Three polarized electrons on a sphere around a monopole

Three polarized electrons move on a continuous sphere of radius R = 1 bohr, pierced evenly by six flux quanta (all Landau levels, no Zeeman term). In units of R and ħ²/mR², and with kinetic momenta π, H = Σ½πᵢ² + ΣV over three pairs, with V = 1/r along the chord r. E is the lowest level with L = 2.

Bounds are rounded outwards (lower ones down, upper ones up). Gaps come from the printed numbers.

Shells l = 3, 4, 5, 6, … have energies 1.5, 5.5, 10.5, 16.5, … This symmetry first occurs in the configuration (3)³, and has 1, 2, 3, 2, 5, 1, 3, … multiplets at kinetic energies 4.5, 8.5, 12.5, 13.5, 17.5, 19.5, 21.5, … So r ≤ 2 gives E ≥ 4.5 + 3 × 0.5 = 6.

In Legendre polynomials 1/r = ΣPₖ and r = 4/3 − (4/5)P₁ − (4/21)P₂ − (4/45)P₃ − (4/77)P₄ − … By exchange symmetry and angular momentum J, that state and the first of some other symmetries have these numbers of pairs.
pair | J | ⟨1/r⟩ = ⟨P₀⟩ + ⟨P₁⟩ + … | ⟨r⟩ | L = 2 | L = 3 | L = 0 | L = 4
(3)², antisymmetric | 1 | 1 − 11/16 + 5/16 − 1/12 + 1/132 + … = 315/572 | 119/65 | 9/7 | 3/14 | 0 | 11/14
(3)², antisymmetric | 3 | 1 − 3/8 − 5/72 + 1/12 − 1/132 + … = 1615/2574 | 1.6397 | 2/3 | 2 | 3 | 2/3
(3)², antisymmetric | 5 | 1 + 3/16 − 25/144 − 1/12 − 17/1452 + … ≈ 0.91833 | 1.2244 | 22/21 | 11/14 | 0 | 65/42
For L = 2, first order is 4.5 + 1 × (0.7080 + 0.4183 + 0.9621), so E ≤ 6.589. Bazley's V ≥ Π(ΠV⁻¹Π)⁻¹Π, with Π projecting on this configuration, puts 1/⟨r⟩ for ⟨1/r⟩, giving 4.5 + 1 × (0.7023 + 0.4066 + 0.8556) ≈ 6.465. The untouched levels start at 8.5, so E ≥ 6.464.

Projecting V + c on all products under a kinetic cut leaves the others above cut − 3c. For example 1/(V + 14.6) ≈ 0.0643 − 0.00350P₁ − 0.00307P₂ − 0.00273P₃ − … Against Rayleigh–Ritz there, relative to the Coulomb shift 2.07:
cut | multiplets | c | lower | upper | gap | time
12.5 | 3 | 1.9 | 6.553 | 6.577 | 1.2% | 20 ms
17.5 | 8 | 3.6 | 6.5635 | 6.5711 | 0.37% | 40 ms
23.5 | 20 | 5.6 | 6.5667 | 6.5697 | 0.14% | 0.12 s
34.5 | 43 | 9.3 | 6.5679 | 6.5693 | 0.068% | 0.35 s
50.5 | 95 | 14.6 | 6.56852 | 6.56904 | 0.025% | 2.1 s
At the last cut c = 0 would give 6.56654. Altogether 6.56852 ≤ E ≤ 6.56904. In the trial state's main configurations, the projected (and trial) state has weight 0.997 (0.996) in (3)³ and 0.003 (0.003) in (3)²(4), and its pairs average P₁ ≈ −0.323 (−0.323), P₂ ≈ 0.043 (0.042) and P₃ ≈ −0.037 (−0.037).

The same method encloses those other symmetries' lowest levels.
symmetry | first in | first order | lowest level | against E
L = 3 | (3)³ | 4.5 + 1 × (0.1180 + 1.2549 + 0.7215) ≈ 6.594 | [6.57461, 6.57533] | 0.00557 to 0.00681 above
L = 0 | (3)³ | 4.5 + 1 × (1.8823) ≈ 6.382 | [6.38029, 6.38033] | 0.18819 to 0.18875 below
L = 4 | (3)³ | 4.5 + 1 × (0.4327 + 0.4183 + 1.4212) ≈ 6.772 | [6.7425, 6.7437] | 0.17346 to 0.17518 above